Consistent marginals for the spin-(3/2, ½) XY chain with a field along z

Each cell n ∈ ℤ has spins aₙ and bₙ of lengths 3/2 and ½ (ħ = 1), and

H = Σₙ [−aˣₙbˣₙ − bˣₙaˣₙ₊₁ − 0.75 (aʸₙbʸₙ + bʸₙaʸₙ₊₁) − 0.25 (aᶻₙ + bᶻₙ)].

Bound the ground-state energy per cell, e, by requiring a cluster's density matrix to look translation invariant.

Gaps and percentages come from the printed, rounded numbers, unless stated otherwise.

On the consecutive sites a₁, b₁, a₂, b₂ (written a₁…b₂), sharing each term equally among its copies gives

K = −(1/2) (aˣ₁bˣ₁ + aˣ₂bˣ₂) − bˣ₁aˣ₂ − (3/8) (aʸ₁bʸ₁ + aʸ₂bʸ₂) − (3/4) bʸ₁aʸ₂ − (1/8) (aᶻ₁ + aᶻ₂ + bᶻ₁ + bᶻ₂),

whose translates add up to H. The sectors of K begin at −1.674 for even parity of the number of steps down from all spins up and −1.6813 for odd. So e ≥ −1.6813 (bounds are verified and rounded outwards). Averaged over translations, the true state has the same reduced density matrix (marginal) on a₁b₁ and a₂b₂, and minimizing ⟨K⟩ under that condition raises the bound to −1.6434. To see what matters, each row below requires one more operator to have the same mean on all its copies in the cluster. Each was picked for its gain and simplicity, from up to 13 tried at that step.

operator | copies' means in the previous optimal density matrix | e ≥ | part of the full gain so far | lost if only this row is dropped (from unrounded values)
aᶻₙ | 0.69, 0.20 | −1.6642 | 45% | 7%
(aˣₙ)² | 2.07, 1.96 | −1.6589 | 59% | 7%
(aᶻₙ)² | 0.61, 0.80 | −1.6545 | 71% | 0.8%
aˣₙbˣₙ | 0.626, 0.652 | −1.6522 | 77% | 21%
(aˣₙ)²bᶻₙ | 0.05, 0.25 | −1.6466 | 92% | 18%
aʸₙbʸₙ | 0.156, 0.210 | −1.6435 | 99.7% | 8%

The multipliers of these conditions add terms that cancel between translates. Rounded, they give the certificate

K′ = −0.95 aˣ₁bˣ₁ − 0.05 aˣ₂bˣ₂ − bˣ₁aˣ₂ − 0.55 aʸ₁bʸ₁ − 0.2 aʸ₂bʸ₂ − 0.75 bʸ₁aʸ₂ − 0.05 aᶻ₁ − 0.2 aᶻ₂ − 0.125 bᶻ₁ − 0.125 bᶻ₂ + 0.1 (aˣ₁)² − 0.1 (aˣ₂)² − 0.05 (aˣ₁)²bᶻ₁ + 0.05 (aˣ₂)²bᶻ₂.

The multiplier of (aᶻₙ)² rounds to zero. The sectors of K′ begin at −1.635 for even parity and −1.6450 for odd. So e ≥ −1.6450. The last row's −1.6435 uses the multipliers before rounding, and the full −1.6434 uses all the conditions, in separate certificates.

Matrix-product states of bond dimension χ give e ≤ −1.6278 (χ = 2) and −1.6285 (χ = 4 to 32). The best product state found has −1.5515, so the correlation energy is about 0.0770. The table's three lower bounds impose no condition, equal means for the terms of H, and equal marginals. The gap from the third to −1.6285 is given relative to the correlation energy.

best cluster tried of each length | states | no condition | terms of H | marginals | gap | time
a₁b₁a₂ | 32 | −1.652 | −1.652 | −1.652 | 31% | 0.03 s
a₁…b₂ | 64 | −1.6813 | −1.6463 | −1.6434 | 19% | 0.04 s
a₁…a₃ | 256 | −1.644 | −1.6355 | −1.6312 | 3.5% | 0.6 s
a₁…b₃ | 512 | −1.6581 | −1.6317 | −1.6297 | 1.6% | 4 s

Hence −1.6297 ≤ e ≤ −1.6285. The lower bound comes from the marginals on a₁…b₃, by a separate certificate that is not printed. On a₁…b₃, operators outside H close 63% of the gap left at −1.6317.

uncertified mean (a selection) | optimum on 4 spins | on 6 | trial state
aˣₙbˣₙ | 0.639 | 0.670 | 0.675
bˣₙaˣₙ₊₁ | 0.639 | 0.670 | 0.675
aʸₙbʸₙ | 0.174 | 0.127 | 0.120
bʸₙaʸₙ₊₁ | 0.174 | 0.127 | 0.120
aᶻₙ | 0.394 | 0.371 | 0.371
bᶻₙ | 0.024 | 0.026 | 0.026
(aˣₙ)² | 2.001 | 2.070 | 2.080
(aᶻₙ)² | 0.754 | 0.787 | 0.791

The optimum has entropy under 0.01 bits on a₁…b₂ but 1.35 on a₁b₁, a drop that no translation-invariant state can have. On a₁…b₃ the drop is 0.28 bits.

With coefficient g on O = aᶻₙ + bᶻₙ, equal marginals within a₁…a₃ and freshly optimized trial states with χ ≤ 16 give:

g | e ≥ | e ≤ | product state | gap | ⟨O⟩ at the optimum | in the trial state
−0.125 | −1.5931 | −1.5909 | −1.5130 | 2.8% | 0.197 | 0.203
−0.25 | −1.6312 | −1.6285 | −1.5515 | 3.5% | 0.401 | 0.397
−0.375 | −1.6925 | −1.6895 | −1.6145 | 4.0% | 0.593 | 0.577
−0.5 | −1.7766 | −1.7720 | −1.7002 | 6.4% | 0.750 | 0.739
−0.75 | −2.0015 | −1.9921 | −1.9327 | 16% | 1.036 | 1.011